Handy–Bessis bounds for the well exp(3x) − 12 exp(2x) + 2 exp(x) + exp(−2x)

A particle on the whole line has H = p² + V, with V = exp(3x) − 12 exp(2x) + 2 exp(x) + exp(−2x) and ħ = 2m = 1. Bound the lowest level, E₀.

Bounds, including derived ones, are rounded outwards (lower ones down, upper ones up). Widths and widening factors come from the printed numbers.

In z = eˣ the potential is z³ − 12z² + 2z + z⁻², and a prime is d/dx = z d/dz. The lowest state has no node, so μₜ = ∫zᵗψ dx are the moments of a positive measure. For a test function h, (H − E)h = R with
  R = −h″ + (z³ − 12z² + 2z + z⁻² − E)h.
At E = E₀, ∫Rψ dx = 0. Taking h = zᵗ for any integer t gives
  μₜ₊₃ − 12μₜ₊₂ + 2μₜ₊₁ − [t² + E]μₜ + μₜ₋₂ = 0
With μ₀ = 1, in terms of E, μ₁, μ₋₁, μ₂ and μ₋₂,
  μ₃ = E − 2μ₁ + 12μ₂ − μ₋₂
  μ₋₃ = −2 + 12μ₁ + μ₋₁ + Eμ₋₁ − μ₂
  μ₄ = 12E − 23μ₁ + Eμ₁ − μ₋₁ + 142μ₂ − 12μ₋₂
  μ₋₄ = 12 − μ₁ − 2μ₋₁ + 4μ₋₂ + Eμ₋₂

Their Hankel matrix must be positive, also when weighted by z. Where that fails, some h has R > 0, which the integral above forbids at E₀. At E = −230,
  h = 0.01z² − 0.32z + 3.655 − 17.44z⁻¹ + 30z⁻² + z⁻³
  h″ = 0.04z² − 0.32z − 17.44z⁻¹ + 120z⁻² + 9z⁻³
  R = 0.01z⁵ − 0.44z⁴ + 7.515z³ − 59.68z² + 173.31z + 446.78 − 3946.08z⁻¹ + 6785.655z⁻² + 203.56z⁻³ + 30z⁻⁴ + z⁻⁵
R is positive for z > 0, with minimum 0.031 at z ≈ 8.03. As h > 0 too, the local energy E + R/h exceeds E, and E₀ > −230 (Barta).
At E = −224,
  h = 0.005z³ − 0.17z² + 2.2z − 13.786 + 46.2z⁻¹ − 90z⁻² + 100z⁻³ + z⁻⁴
  h″ = 0.045z³ − 0.68z² + 2.2z + 46.2z⁻¹ − 360z⁻² + 900z⁻³ + 16z⁻⁴
  R = 0.005z⁶ − 0.23z⁵ + 4.25z⁴ − 39.451z³ + 178.632z² − 181.367z − 1815.834 + 8925.8z⁻¹ − 19625.786z⁻² + 21548.2z⁻³ + 118z⁻⁴ + 100z⁻⁵ + z⁻⁶
R is positive for z > 0, with minimum 0.015 at z ≈ 7.78. Also h > 0, so E₀ > −224.
At E = −180,
  h = 0.0001z³ − 0.0055z² + 0.118z − 1.2508 + 6.883z⁻¹ − 18.8z⁻² + 20z⁻³ + z⁻⁴
  h″ = 0.0009z³ − 0.022z² + 0.118z + 6.883z⁻¹ − 75.2z⁻² + 180z⁻³ + 16z⁻⁴
  R = 0.0001z⁶ − 0.0067z⁵ + 0.1842z⁴ − 2.6607z³ + 21.1606z² − 82.7755z + 34.2165 + 955.575z⁻¹ − 3282.0508z⁻² + 3428.883z⁻³ + 145.2z⁻⁴ + 20z⁻⁵ + z⁻⁶
R is positive for z > 0, with minimum 0.0021 at z ≈ 10.0. Here h changes sign at z ≈ 5.30 and 10.6. Kept only where h < 0, so that hR < 0, the test function is a trial state of energy below E, so E₀ < −180.
The table has the best bounds found as more moments are used, each with an exactly checked h. Diagonalization guides the search for E. The interval's width is relative to the first excitation energy, E₁ − E₀ ≈ 48.5.

moments | matrix size | E₀ | width | seconds
z⁻³ to z³ | 4 | ≥ −241 | — | 0.02
z⁻⁴ to z⁴ | 5 | ≥ −240 | — | 0.02
z⁻⁵ to z⁵ | 6 | ≥ −225 | — | 0.03
z⁻⁶ to z⁶ | 7 | [−222, −189] | 0.68 | 0.04
z⁻⁷ to z⁷ | 8 | [−220, −208] | 0.25 | 0.04
z⁻⁸ to z⁸ | 9 | [−215.4, −208] | 0.15 | 0.05
z⁻¹⁰ to z¹⁰ | 11 | [−214.4, −213.0] | 0.029 | 0.07
z⁻¹² to z¹² | 13 | [−213.91, −213.55] | 0.0074 | 0.1
z⁻¹⁴ to z¹⁴ | 15 | [−213.700, −213.58] | 0.0025 | 0.2
z⁻¹⁶ to z¹⁶ | 17 | [−213.689, −213.653] | 7.4×10⁻⁴ | 0.2

With moments from z⁻¹⁰ to z¹⁰: leaving out the matrix weighted by z widens the interval to [−215.9, −212.7], by a factor of 2.3.

Let E* be the lowest level for V = exp(3x) − 12 exp(2x) + exp(x) + exp(−2x). With test functions h,
  R = −h″ + (z³ − 12z² + z + z⁻² − E)h
  μₜ₊₃ − 12μₜ₊₂ + μₜ₊₁ − [t² + E]μₜ + μₜ₋₂ = 0
  μ₃ = E − μ₁ + 12μ₂ − μ₋₂
  μ₋₃ = −1 + 12μ₁ + μ₋₁ + Eμ₋₁ − μ₂
  μ₄ = 12E − 11μ₁ + Eμ₁ − μ₋₁ + 143μ₂ − 12μ₋₂
At E = −234,
  h = 0.006z² − 0.2z + 2.362 − 11.55z⁻¹ + 20z⁻² + z⁻³
  h″ = 0.024z² − 0.2z − 11.55z⁻¹ + 80z⁻² + 9z⁻³
  R = 0.006z⁵ − 0.272z⁴ + 4.768z³ − 38.714z² + 114.362z + 302.164 − 2683.35z⁻¹ + 4603.362z⁻² + 213.45z⁻³ + 20z⁻⁴ + z⁻⁵
R is positive for z > 0, with minimum 0.0066 at z ≈ 7.99. Also h > 0, so E* > −234.
At E = −190,
  h = 0.0002z³ − 0.011z² + 0.236z − 2.4987 + 13.718z⁻¹ − 37.4z⁻² + 40z⁻³ + z⁻⁴
  h″ = 0.0018z³ − 0.044z² + 0.236z + 13.718z⁻¹ − 149.6z⁻² + 360z⁻³ + 16z⁻⁴
  R = 0.0002z⁶ − 0.0134z⁵ + 0.3682z⁴ − 5.3055z³ + 41.8924z² − 159.9105z + 27.754 + 2076.538z⁻¹ − 6930.8987z⁻² + 7254.718z⁻³ + 136.6z⁻⁴ + 40z⁻⁵ + z⁻⁶
R is positive for z > 0, with minimum 0.0019 at z ≈ 5.67. Here h changes sign at z ≈ 5.19 and 10.5, so E* < −190.
Moments from z⁻¹⁶ to z¹⁶ put E* in [−221.328, −221.293], and E* − E₀ in [−7.675, −7.604].